Testing the harmonic approximation for a Morse-like well

A particle on the line has H = −d²/dx² + V with V = 4e^(−3x) + (1/2)e^(−2x) − 6e^(−x) (ħ²/2m = 1). E₀ is its lowest energy. Let C be the estimate of E₀ from the harmonic approximation at the minimum of V. Prove or refute the claim E₀ ≥ C.

Bounds are rounded outwards (lower ones down, upper ones up), and in the proof C is rounded towards E₀. Gaps and percentages come from the rounded numbers as printed.

Put y = e^(−x) > 0, so that y′ = −y and V = 4y³ + y²/2 − 6y.

V has its least value −70/27 at y = 2/3, where its second derivative in x is 68/9. So C = −70/27 + √(34/9) = √34/3 − 70/27 > −0.649.

Take ψ = φ = y^(4/3) e^(−3y), so that ψ′/φ = 3y − 4/3. Averaging over the normalized φ², ⟨yⁿ⁺¹⟩/⟨yⁿ⟩ = (3n + 8)/18, so ⟨y⟩ = 4/9, ⟨y²⟩ = 22/81 and ⟨y³⟩ = 154/729. Then
  kinetic = ⟨9y² − 8y + 16/9⟩ = 22/9 − 32/9 + 16/9 = 2/3
  potential = ⟨4y³ + y²/2 − 6y⟩ = 616/729 + 11/81 − 8/3 = −1229/729
and E₀ ≤ 2/3 − 1229/729 = −743/729 < −1.019. That is less than C, so the claim is false.

A valid lower bound. For real W(x), integrating ‖ψ′ + Wψ‖² by parts gives H = A†A + U, with A = d/dx + W and U = V + W′ − W². As A†A ≥ 0, E₀ ≥ inf U, and a number lies under U if the difference can be written with no negative term. With W = by + a, U = 4y³ + (1/2 − b²)y² − (2ab + b + 6)y − a², and inf U is largest near a = 1.11 and b = −2.42. For W = 9/8 − 5y/2,
  W′ = 5y/2 and W² = 25y²/4 − 45y/8 + 81/64
  U = 4y³ − 23y²/4 + 17y/8 − 81/64
  U + 81/64 = 4y³ − 23y²/4 + 17y/8 = 4y(y − 23/32)² + 15y/256 ≥ 0
so E₀ ≥ −81/64 > −1.266.

So −1.266 ≤ E₀ ≤ −1.019, a gap of 24% of the binding energy. Numerically (uncertified) E₀ ≈ −1.0319. On the same scale the lower bound misses it by 23%, and the upper by 1.3%. C ≈ −0.6489 lies above the numerical E₀ by 37% of that scale.